Rotating before bounding: a compass model in a field on a star with four arms

Each site has a spin ½ with Pauli matrices X, Y, Z, and a string is a product of these. Enclose the lowest eigenvalue E₀ of
  (a) H = −X₁X₂ − X₁X₃ − Y₁Y₄ − Z₁Z₅ − Z₁ − Z₂ − Z₃ − Z₄ − Z₅
  (b) H = −3Z₁Z₂ − 3X₁X₃ − 3Y₁Y₄ − 3X₁X₅ − 2Y₁ − Y₂ − Y₃ − Y₄ − Y₅

Bounds, including intermediate ones, are rounded outwards (lower ones down, upper ones up). Percentages come from the rounded numbers as printed.

(a) A sum Σ aP of mutually anticommuting strings squares to Σ a², so it is at least −√(Σ a²). Splitting the terms into such groups,
  −X₁X₂ − Z₂ ≥ −√(1 + 1) = −√2
  −X₁X₃ − Y₁Y₄ − Z₁Z₅ ≥ −√(1 + 1 + 1) = −√3
  −Z₁ − Z₃ − Z₄ − Z₅ ≥ −4 (term by term)
and E₀ ≥ −4 − √2 − √3 ≥ −7.1463.

A unitary U = exp(iθG/2) keeps the spectrum but changes this bound, so G and θ can be chosen to improve it. A string P that anticommutes with G becomes U†PU = cP + i·sPG, where c = cos θ and s = sin θ. G = X₁Y₄ with c = 0.6, s = 0.8 sends
  −Y₁Y₄ → −0.6Y₁Y₄ − 0.8Z₁, −Z₁Z₅ → −0.6Z₁Z₅ + 0.8Y₁Y₄Z₅, −Z₁ → −0.6Z₁ + 0.8Y₁Y₄, −Z₄ → −0.6Z₄ − 0.8X₁X₄
and gives H′ = −X₁X₂ − X₁X₃ + 0.2Y₁Y₄ − 1.4Z₁ − 0.6Z₁Z₅ + 0.8Y₁Y₄Z₅ − Z₂ − Z₃ − 0.6Z₄ − 0.8X₁X₄ − Z₅.
G = X₁Y₂ with c = 0.6, s = −0.8 sends
  −X₁X₂ → −0.6X₁X₂ − 0.8Z₂, 0.2Y₁Y₄ → 0.12Y₁Y₄ − 0.16Z₁Y₂Y₄, −1.4Z₁ → −0.84Z₁ − 1.12Y₁Y₂, −0.6Z₁Z₅ → −0.36Z₁Z₅ − 0.48Y₁Y₂Z₅, 0.8Y₁Y₄Z₅ → 0.48Y₁Y₄Z₅ − 0.64Z₁Y₂Y₄Z₅, −Z₂ → −0.6Z₂ + 0.8X₁X₂
and gives H″ = 0.2X₁X₂ − 1.4Z₂ − X₁X₃ + 0.12Y₁Y₄ − 0.16Z₁Y₂Y₄ − 0.84Z₁ − 1.12Y₁Y₂ − 0.36Z₁Z₅ − 0.48Y₁Y₂Z₅ + 0.48Y₁Y₄Z₅ − 0.64Z₁Y₂Y₄Z₅ − Z₃ − 0.6Z₄ − 0.8X₁X₄ − Z₅.

Grouping again,
  −0.84Z₁ − 0.8X₁X₄ − 0.48Y₁Y₂Z₅ ≥ −1.256
  0.2X₁X₂ + 0.12Y₁Y₄ − 0.36Z₁Z₅ ≥ −0.429
  −1.4Z₂ − 1.12Y₁Y₂ − 0.64Z₁Y₂Y₄Z₅ ≥ −1.904
  −X₁X₃ − Z₃ ≥ −1.415
  −0.6Z₄ − 0.16Z₁Y₂Y₄ + 0.48Y₁Y₄Z₅ ≥ −0.785
  −Z₅ ≥ −1
so E₀ ≥ −6.789.

For an upper bound, use the original H and start from the state with Z₁ = Z₂ = Z₃ = Z₄ = Z₅ = 1. Apply U in turn for
  G = X₁Y₄, c₁ = 24/25, s₁ = 7/25
  G = X₁Y₂, c₂ = 24/25, s₂ = −7/25
  G = X₁Y₃, c₃ = 24/25, s₃ = −7/25
Only products of the fixed strings have nonzero means in the starting state, so ⟨X₁X₂⟩ = −s₂ = 7/25, ⟨X₁X₃⟩ = −s₃ = 7/25, ⟨Y₁Y₄⟩ = s₁c₂c₃ = 4032/15625, ⟨Z₁Z₅⟩ = ⟨Z₁⟩ = c₁c₂c₃ = 13824/15625, ⟨Z₂⟩ = c₂ = 24/25, ⟨Z₃⟩ = c₃ = 24/25, ⟨Z₄⟩ = c₁ = 24/25, ⟨Z₅⟩ = 1. This gives ⟨H⟩ = −7/25 − 7/25 − 4032/15625 − 13824/15625 − 13824/15625 − 24/25 − 24/25 − 24/25 − 1 ≤ −6.4675.

Hence −6.789 ≤ E₀ ≤ −6.4675, a gap of 5.0% of the trial energy's depth below the spectrum's mean (at 0). Numerically (uncertified) E₀ ≈ −6.4858, so the lower bound has 94% of the slack.

(b) Grouping the terms,
  −2Y₁ − 3X₁X₃ ≥ −√(4 + 9) = −√13
  −3Z₁Z₂ − 3Y₁Y₄ − 3X₁X₅ ≥ −√(9 + 9 + 9) = −3√3
  −Y₂ − Y₃ − Y₄ − Y₅ ≥ −4 (term by term)
and E₀ ≥ −4 − 3√3 − √13 ≥ −12.8018.

G = Y₁Z₂X₃ with c = 0.6, s = 0.8 sends
  −3Z₁Z₂ → −1.8Z₁Z₂ − 2.4X₁X₃, −3X₁X₃ → −1.8X₁X₃ + 2.4Z₁Z₂, −3X₁X₅ → −1.8X₁X₅ + 2.4Z₁Z₂X₃X₅, −Y₂ → −0.6Y₂ + 0.8Y₁X₂X₃, −Y₃ → −0.6Y₃ − 0.8Y₁Z₂Z₃
and gives H′ = 0.6Z₁Z₂ − 4.2X₁X₃ − 3Y₁Y₄ − 1.8X₁X₅ + 2.4Z₁Z₂X₃X₅ − 2Y₁ − 0.6Y₂ + 0.8Y₁X₂X₃ − 0.6Y₃ − 0.8Y₁Z₂Z₃ − Y₄ − Y₅.

Grouping again,
  −2Y₁ + 0.6Z₁Z₂ − 1.8X₁X₅ ≥ −2.757
  −0.6Y₂ + 0.8Y₁X₂X₃ ≥ −1
  −4.2X₁X₃ − 3Y₁Y₄ + 2.4Z₁Z₂X₃X₅ ≥ −5.693
  −0.8Y₁Z₂Z₃ − 0.6Y₃ ≥ −1
  −Y₄ ≥ −1
  −Y₅ ≥ −1
so E₀ ≥ −12.45.

For an upper bound, use the original H and start from the state with Y₁ = Y₂ = Y₃ = Y₄ = Y₅ = 1. Apply U in turn for
  G = Z₁X₃, c₁ = 15/17, s₁ = 8/17
  G = X₁Z₅, c₂ = 15/17, s₂ = 8/17
  G = Z₁X₂, c₃ = 12/13, s₃ = −5/13
Then ⟨Z₁Z₂⟩ = −s₃ = 5/13, ⟨X₁X₃⟩ = s₁c₃ = 96/221, ⟨Y₁Y₄⟩ = ⟨Y₁⟩ = c₁c₂c₃ = 2700/3757, ⟨X₁X₅⟩ = s₂c₃ = 96/221, ⟨Y₂⟩ = c₃ = 12/13, ⟨Y₃⟩ = c₁ = 15/17, ⟨Y₄⟩ = 1, ⟨Y₅⟩ = c₂ = 15/17. This gives ⟨H⟩ = −3·(5/13) − 3·(96/221) − 3·(2700/3757) − 3·(96/221) − 2·(2700/3757) − 12/13 − 15/17 − 1 − 15/17 ≤ −11.0412.

Hence −12.45 ≤ E₀ ≤ −11.0412, a gap of 13% of the trial energy's depth below the spectrum's mean (at 0). Numerically E₀ ≈ −11.2506, so the lower bound has 85% of the slack.